Ising model on the breathing pyrochlore lattice, with J₁, J₂, J₃, J₄, J₄′ and J₆

The infinite breathing pyrochlore lattice has sites (0,0,0), (2,2,0), (2,0,2), (0,2,2), repeated with periods (5,5,0), (5,0,5) and (0,5,5), with metric R² = x² + y² + z². Each site has a spin σ = ±1, and H = Σ J σᵢσⱼ, counting each pair once, with couplings labelled by symmetry class.

class | R² | example | pairs per site
1 | 8 | (0,0,0) to (2,2,0) | 3/2
2 | 18 | (−3,−3,0) to (0,0,0) | 3/2
3 | 38 | (0,0,0) to (5,−3,2) | 6
4 | 50 | (0,0,0) to (−5,5,0) | 3
4′ | 50 | (0,0,0) to (5,5,0) | 3
6 | 68 | (0,0,0) to (−8,2,0) | 3

Bound the ground-state energy per site, E₀, for (J₁, J₂, J₃, J₄, J₄′, J₆) = (6, 2, −3, 1, 2, −3), (6, 1, 1, −1, 1, −1), (4, 2, −3, −3, 3, 3), (20, 2, 5, 2, −3, −3) and (8, 1, 1, 7, −2, 1).

With spatial averages C = ⟨σᵢσⱼ⟩, the energy per site is E = (3/2)J₁C₁ + (3/2)J₂C₂ + 6J₃C₃ + 3J₄C₄ + 3J₄′C₄′ + 3J₆C₆. An inequality that holds in every state of a small cluster can be averaged over all the cluster's symmetry images. That makes it a linear constraint on these moments in any configuration, periodic or not. Below, a, b, c, … are the values on a cluster's sites, in order, and brackets give the classes of their pairs. Each step adds a constraint that the last optimum violates, and minimizes E again. The steps were picked from a wider search, with the final certificate known.

For (6, 2, −3, 1, 2, −3), E = 9C₁ + 3C₂ − 18C₃ + 3C₄ + 6C₄′ − 9C₆. Term by term, E ≥ −48 at the moments (C₁, C₂, C₃, C₄, C₄′, C₆) = (−1, −1, 1, −1, −1, 1).
On the triangle a (0,0,0), b (2,2,0), c (5,−3,2) [ab in class 1; ac, bc in 3], ⟨(a+b−c)²⟩ = 3 + 2C₁ − 4C₃ ≥ 1, as the sum is odd, so L₁ = 1 + C₁ − 2C₃ ≥ 0. It was −2 at the last optimum; now linear programming gives E ≥ −30 at (−1, −1, 0, −1, −1, 1).
On the triangle a (0,0,0), b (5,5,0), c (5,−3,2) [ac in 3; ab in 4′; bc in 6], (a+b−c)² ≥ 1 gives L₂ = 1 − C₃ + C₄′ − C₆ ≥ 0. It was −1; now E ≥ −24 at (−1, −1, 0, −1, 0, 1).
On (0,0,0), (−8,2,0), (0,2,2) [ac in 1; ab, bc in 6], (a−b+c)² ≥ 1 gives L₃ = 1 + C₁ − 2C₆ ≥ 0. It was −2; now E ≥ −21 at (−1, −1, 0, −1, −1, 0).
On (−3,−3,0), (0,0,0), (2,2,0) [bc in 1; ab in 2; ac in 4′], (a+b+c)² ≥ 1 gives L₄ = 1 + C₁ + C₂ + C₄′ ≥ 0. It was −2; now E ≥ −39/2 at (0, −1, 1/2, −1, 0, 1/2).
On (5,2,−3), (0,0,0), (5,−3,2) [ab, bc in 3; ac in 4], (a−b+c)² ≥ 1 gives L₅ = 1 − 2C₃ + C₄ ≥ 0. It was −1; now E ≥ −33/2 at (0, −1, 1/2, 0, 0, 1/2).
On (−5,2,−3), (−3,−3,0), (0,0,0) [bc in 2; ab, ac in 3], (b+c−a)² ≥ 1 gives L₆ = 1 + C₂ − 2C₃ ≥ 0. It was −1; now E ≥ −16 at (−1/3, −1/3, 1/3, −1/3, −1/3, 1/3).
The certificate is E + 16 = (15/4)L₁ + (7/2)L₂ + (11/4)L₃ + (5/2)L₄ + 3L₅ + (1/2)L₆, in which no term is negative. From above, a search of periodic cells suggests σ = −1 only where 2x + z ≡ 0, 1 mod 4 (16-site cell). Per cell 16 of 24, 16 of 24, 32 of 96, 32 of 48, 32 of 48 and 16 of 48 pairs are antiparallel, which matches the optimum, so E₀ = −16.
Relative to the ordering energy (a uniformly random configuration’s energy minus this one’s), 16, the gap went 200%, 88%, 50%, 31%, 22%, 3.1%, 0, and dropping one constraint reopens it to 31% (L₁), 22% (L₂), 31% (L₃), 31% (L₄), 13% (L₅) or 3.1% (L₆). For general couplings the multipliers are (3J₁ − 3J₂ − 6J₃ − 6J₄ + 3J₆)/4 on L₁, (4J₄′ − J₁ − J₂ − 2J₃ − 2J₄ − J₆)/2 on L₂, (J₁ + J₂ + 2J₃ + 2J₄ − 4J₄′ − 5J₆)/4 on L₃, (J₁ + J₂ + 2J₃ + 2J₄ + 2J₄′ + J₆)/2 on L₄, 3J₄ on L₅ and (2J₂ − J₁ − 2J₃ − 2J₄ − 2J₄′ − J₆)/2 on L₆. Varying J₆ alone, the proof holds for −8 ≤ J₆ ≤ −2. Below −8 the structure is beaten by σ = +1 everywhere, with moments (1, 1, 1, 1, 1, 1).

For (6, 1, 1, −1, 1, −1), E = 9C₁ + (3/2)C₂ + 6C₃ − 3C₄ + 3C₄′ − 3C₆. With L₁ to L₆, E ≥ −39/2 at (−1, 1, −1, 1, −1, 0).
On (0,0,0), (−5,5,0), (−8,0,2) [bc in 3; ab in 4; ac in 6], (b+c−a)² ≥ 1 gives L₇ = 1 + C₃ − C₄ − C₆ ≥ 0. It was −1; now E ≥ −33/2 at (−1, 1, −1, 1, −1, −1).
On (0,0,0), (5,5,0), (2,0,2) [ac in 1; bc in 3; ab in 4′], (a+b+c)² ≥ 1 gives L₈ = 1 + C₁ + C₃ + C₄′ ≥ 0. It was −2; now E ≥ −27/2 at (−1, −1, −1, 1, 1, −1).
On (0,0,0), (2,2,0), (2,0,2) [all pairs in class 1], (a+b+c)² ≥ 1 gives L₉ = 1 + 3C₁ ≥ 0. It was −2; now E ≥ −19/2 at (−1/3, −1, −1, 1, 1/3, −1).
On (−5,2,−3), (0,0,0), (−3,5,2) [all pairs in class 3], (a+b+c)² ≥ 1 gives L₁₀ = 1 + 3C₃ ≥ 0. It was −2; now E ≥ −17/2 at (−1/3, −1/3, −1/3, 1, −1/3, −1/3).
On a (−3,−3,0), b (0,0,0), c (2,2,0), d (2,0,2), e (0,2,2) [bc, bd, be, cd, ce, de in 1; ab in 2; ad, ae in 3; ac in 4′], ⟨(a+b+c+d+e)²⟩ = 5 + 12C₁ + 2C₂ + 4C₃ + 2C₄′ ≥ 1, so L₁₁ = 2 + 6C₁ + C₂ + 2C₃ + C₄′ ≥ 0. It was −4/3; now E ≥ −189/26 at (−3/13, 1/13, 1/13, 1, −11/13, 1/13).
On (5,−5,0), (0,0,0), (2,0,2) [bc in 1; ac in 3; ab in 4], (b+c−a)² ≥ 1 gives L₁₂ = 1 + C₁ − C₃ − C₄ ≥ 0. It was −4/13; now E ≥ −36/5 at (−1/5, 0, 0, 4/5, −4/5, 1/5).
On a (−3,−3,0), b (0,0,0), c (−8,2,0), d (−5,5,0), e (0,2,2) [be in 1; ab, cd in 2; ae, de in 3; ac, bd in 4; ad, bc, ce in 6], ⟨(a+b−c−d+e)²⟩ = 5 + 2C₁ + 4C₂ − 4C₄ − 6C₆ ≥ 1, so L₁₃ = 2 + C₁ + 2C₂ − 2C₄ − 3C₆ ≥ 0. It was −2/5; now E ≥ −57/8 at (−1/4, 1/4, 0, 3/4, −3/4, 1/4).
The certificate is E + 57/8 = (3/32)L₂ + (75/32)L₇ + (57/32)L₈ + (9/8)L₁₁ + (9/32)L₁₂ + (3/16)L₁₃. Take σ = −1 only at (−3,0,−3), (2,5,−3), (−3,−3,0), (0,0,0), (−8,2,0), (−5,5,0), (−8,0,2), (0,2,2), (−3,5,2), (5,7,2), (2,−3,5), (−5,0,5), (−3,2,5), (0,5,5), (0,−3,7), (5,2,7), with periods (10,10,0), (10,0,10), (0,10,10) (32-site cell). Per cell 30 of 48, 18 of 48, 96 of 192, 12 of 96, 84 of 96 and 36 of 96 pairs are antiparallel, which matches the optimum, so E₀ = −57/8.
Relative to the ordering energy, 57/8, the gap went 174%, 132%, 89%, 33%, 19%, 2.0%, 1.1%, 0, and dropping one constraint reopens it to 0.21% (L₂), 22% (L₇), 5.3% (L₈), 19% (L₁₁), 1.4% (L₁₂) or 1.1% (L₁₃). As C₄ = 3/4 + (7/16)L₂ − (1/16)L₇ − (11/16)L₈ + (1/4)L₁₁ − (11/16)L₁₂ − (1/8)L₁₃, any configuration within ε of E₀ has 3/4 − (22/9)ε ≤ C₄ ≤ 3/4 + (14/3)ε.

For (4, 2, −3, −3, 3, 3), E = 6C₁ + 3C₂ − 18C₃ − 9C₄ + 9C₄′ + 9C₆. With L₁ to L₁₃, E ≥ −36 at (1, 1, 1, 1, −1, −1).
On a (0,0,0), b (−8,2,0), c (−5,5,0), d (−5,−3,2), e (0,2,2) [ae in 1; bc in 2; ad, bd, ce in 3; ac, de in 4; ab, be, cd in 6], ⟨(a+b−c−d+e)²⟩ = 5 + 2C₁ − 2C₂ − 6C₃ − 4C₄ + 6C₆ ≥ 1, so L₁₄ = 2 + C₁ − C₂ − 3C₃ − 2C₄ + 3C₆ ≥ 0. It was −6; now E ≥ −108/5 at (3/5, −3/5, 1/5, 1, −1, −1/5).
On (−3,0,−3), (0,0,0), (−5,5,0) [ab in 2; ac in 3; bc in 4], (a+b−c)² ≥ 1 gives L₁₅ = 1 + C₂ − C₃ − C₄ ≥ 0. It was −4/5; now E ≥ −20 at (1/3, −1/3, 1/3, 1/3, −1, −1/3).
On a (0,0,0), b (5,5,0), c (5,−3,2), d (0,2,2), e (5,0,5) [ad in 1; ce in 2; ac, bd, de in 3; be in 4; ab, ae, cd in 4′; bc in 6], ⟨(a+b−c−d+e)²⟩ = 5 − 2C₁ − 2C₂ − 6C₃ + 2C₄ + 6C₄′ − 2C₆ ≥ 1, so L₁₆ = 2 − C₁ − C₂ − 3C₃ + C₄ + 3C₄′ − C₆ ≥ 0. It was −4/3; now E ≥ −312/17 at (13/17, −13/17, 1/17, 3/17, −1, −1).
On (5,2,−3), (0,0,0), (5,5,0) [ac in 2; ab in 3; bc in 4′], (a+b+c)² ≥ 1 gives L₁₇ = 1 + C₂ + C₃ + C₄′ ≥ 0. It was −12/17; now E ≥ −18 at (0, 0, 0, 1, −1, 0).
The certificate is E + 18 = 4L₄ + (7/2)L₁₄ + (7/2)L₁₅ + (3/2)L₁₆ + (1/2)L₁₇. Take σ = −1 only at (0,0,0), (2,2,0), (−5,5,0), (−3,7,0), (2,0,2), (0,2,2), (7,5,2), (5,7,2), (0,−5,5), (−5,0,5), (7,2,5), (2,7,5), (0,−3,7), (−3,0,7), (5,2,7), (2,5,7), with periods (10,10,0), (10,0,10), (0,10,10) (32-site cell). Per cell 24 of 48, 24 of 48, 96 of 192, 0 of 96, 96 of 96 and 48 of 96 pairs are antiparallel, which matches the optimum, so E₀ = −18.
Relative to the ordering energy, 18, the gap went 100%, 20%, 11%, 2.0%, 0, and dropping one constraint reopens it to 11% (L₄), 63% (L₁₄), 11% (L₁₅), 11% (L₁₆) or 2.0% (L₁₇). The simpler choice of σ = −1 only at (2,5,−3), (0,7,−3), (−3,−3,0), (0,0,0), (−8,2,0), (0,10,0), (0,2,2), (−3,5,2), with periods (5,0,5), (5,10,−5), (−5,10,5) (16-site cell) has moments (−1/6, −1/6, 1/6, 1/3, −2/3, −1/6), so the certificate's nonzero terms are L₁₄ = 1/3, L₁₅ = 1/3, L₁₆ = 1/3 and L₁₇ = 1/3, and it lies (7/2)·(1/3) + (7/2)·(1/3) + (3/2)·(1/3) + (1/2)·(1/3) = 3 above the lower bound.

For (20, 2, 5, 2, −3, −3), E = 30C₁ + 3C₂ + 30C₃ + 6C₄ − 9C₄′ − 9C₆. With L₁ to L₁₇, E ≥ −39 at (−1/3, −1/3, −1/3, −1, 1, 1/3).
On the sites of L₂, (a−b+c)² ≥ 1 gives L₁₈ = 1 + C₃ − C₄′ − C₆ ≥ 0. It was −2/3; now E ≥ −33 at (−1/3, −1/3, −1/3, −1, 1, −1/3).
On (0,0,0), (−5,5,0), (−5,0,5) [all pairs in class 4], (a+b+c)² ≥ 1 gives L₁₉ = 1 + 3C₄ ≥ 0. It was −2; now E ≥ −29 at (−1/3, −1/3, −1/3, −1/3, 1, −1/3).
On (5,−5,0), (0,0,0), (5,0,5) [ab in 4; ac, bc in 4′], (a+b−c)² ≥ 1 gives L₂₀ = 1 + C₄ − 2C₄′ ≥ 0. It was −4/3; now E ≥ −27 at (−1/3, 1/3, −1/3, −1/3, 1/3, 1/3).
On a (0,−3,−3), b (−3,0,−3), c (−5,2,−3), d (−3,−3,0), e (0,0,0), f (−5,−3,2), g (0,2,2) [bc, df, eg in 1; ab, ad, ae, bd, be, de in 2; bf, bg, cd, ce, dg, ef in 3; cf, cg, fg in 4; ac, af, ag in 4′], ⟨(b+c+d+e+f+g−a)²⟩ = 7 + 6C₁ + 12C₃ + 6C₄ − 6C₄′ ≥ 1, so L₂₁ = 1 + C₁ + 2C₃ + C₄ − C₄′ ≥ 0. It was −2/3; now E ≥ −23 at (−1/3, 1/3, −1/3, 1/3, 1/3, 1/3).
The certificate is E + 23 = (3/2)L₃ + 3L₇ + (1/2)L₉ + 3L₁₁ + 3L₁₈ + 9L₂₁. Take σ = −1 only where z ≡ 0, 1 mod 4 (16-site cell). Per cell 16 of 24, 8 of 24, 64 of 96, 16 of 48, 16 of 48 and 16 of 48 pairs are antiparallel, which matches the optimum, so E₀ = −23.
Relative to the ordering energy, 23, the gap went 70%, 43%, 26%, 17%, 0, and dropping one constraint reopens it to 8.7% (L₃), 1.1% (L₉), 4.3% (L₁₁), 1.4% (L₁₈) or 17% (L₂₁). Dropping just L₇ costs nothing. For general couplings the multipliers are (6J₄ + 6J₄′ − 3J₂ − 6J₆)/4 on L₃, (12J₃ + 6J₄′ − 9J₂ − 6J₄)/4 on L₇, (J₁ − 4J₂ − 2J₃ − 2J₄ − 2J₄′ + J₆)/2 on L₉, 3J₂/2 on L₁₁, (15J₂ − 12J₃ − 6J₄ − 18J₄′)/4 on L₁₈ and (12J₃ + 6J₄ + 6J₄′ − 9J₂)/4 on L₂₁. Varying J₄′ alone, the proof holds for −4 ≤ J₄′ ≤ −5/2. Below −4 the structure is beaten by σ = −1 only where y ≡ 2 mod 5 (4-site cell), with moments (−1/3, −1/3, −1/3, 1, 1, −1/3).

For (8, 1, 1, 7, −2, 1), E = 12C₁ + (3/2)C₂ + 6C₃ + 21C₄ − 6C₄′ + 3C₆. With L₁ to L₂₁, E ≥ −493/30 at (−13/45, −5/9, −1/45, −1/3, 1/3, −1).
On (0,0,0), (−8,2,0), (−3,5,2) [ac, bc in 3; ab in 6], (a+b+c)² ≥ 1 gives L₂₂ = 1 + 2C₃ + C₆ ≥ 0. It was −2/45; now E ≥ −229/14 at (−19/63, −31/63, −1/63, −1/3, 1/3, −61/63).
On (−3,0,−3), (−3,−3,0), (0,0,0) [all pairs in class 2], (a+b+c)² ≥ 1 gives L₂₃ = 1 + 3C₂ ≥ 0. It was −10/21; now E ≥ −97/6 at (−1/3, −1/3, 0, −1/3, 1/3, −8/9).
On a (−3,0,−3), b (−5,2,−3), c (0,0,0), d (−5,5,0), e (−8,0,2), f (0,2,2), g (−3,5,2) [ab, cf, dg in 1; ac, bd, fg in 2; ad, af, bc, be, bg, cg, de, df in 3; ae, ag, bf, cd, eg in 4; ce, ef in 6], ⟨(a+b+c+d+e+f+g)²⟩ = 7 + 6C₁ + 6C₂ + 16C₃ + 10C₄ + 4C₆ ≥ 1, so L₂₄ = 3 + 3C₁ + 3C₂ + 8C₃ + 5C₄ + 2C₆ ≥ 0. It was −22/9; now E ≥ −29/2 at (−1/3, 1/3, 0, −1/3, 1/3, −2/3).
On a (0,0,0), b (2,2,0), c (5,5,0), d (2,0,2), e (0,2,2), f (5,0,5), g (0,5,5) [ab, ad, ae, bd, be, de in 1; bc, df, eg in 2; bf, bg, cd, ce, dg, ef in 3; cf, cg, fg in 4; ac, af, ag in 4′], ⟨(a+b−c+d+e−f−g)²⟩ = 7 + 12C₁ − 6C₂ − 12C₃ + 6C₄ − 6C₄′ ≥ 1, so L₂₅ = 1 + 2C₁ − C₂ − 2C₃ + C₄ − C₄′ ≥ 0. It was −2/3; now E ≥ −25/2 at (−1/3, −1/3, 0, −1/3, 1/3, 1/3).
The certificate is E + 25/2 = (1/8)L₃ + (65/24)L₁₉ + (5/4)L₂₀ + (1/24)L₂₃ + (13/8)L₂₄ + (7/2)L₂₅. Take σ = −1 only at (0,−3,−3), (2,5,−3), (0,0,0), (−8,2,0), (5,5,0), (−3,7,0), (−8,0,2), (0,2,2), with periods (5,0,5), (5,10,−5), (−5,10,5) (16-site cell). Per cell 16 of 24, 16 of 24, 48 of 96, 32 of 48, 16 of 48 and 16 of 48 pairs are antiparallel, which matches the optimum, so E₀ = −25/2.
Relative to the ordering energy, 25/2, the gap went 31%, 31%, 29%, 16%, 0, and dropping one constraint reopens it to 43% (L₁₉), 11% (L₂₀), 29% (L₂₄) or 16% (L₂₅). Dropping just L₃ or L₂₃ costs nothing. The simpler choice of σ = −1 only where y ≡ 0, 7 mod 10 (8-site cell) has moments (−1/3, 1, −1/3, −1/3, −1/3, −1/3), so the certificate's nonzero terms are L₃ = 4/3, L₂₀ = 4/3 and L₂₃ = 4, and it lies (1/8)·(4/3) + (5/4)·(4/3) + (1/24)·4 = 2 above the lower bound.

The searches whose results were kept took 0.1 s, with candidate clusters and inequalities already listed.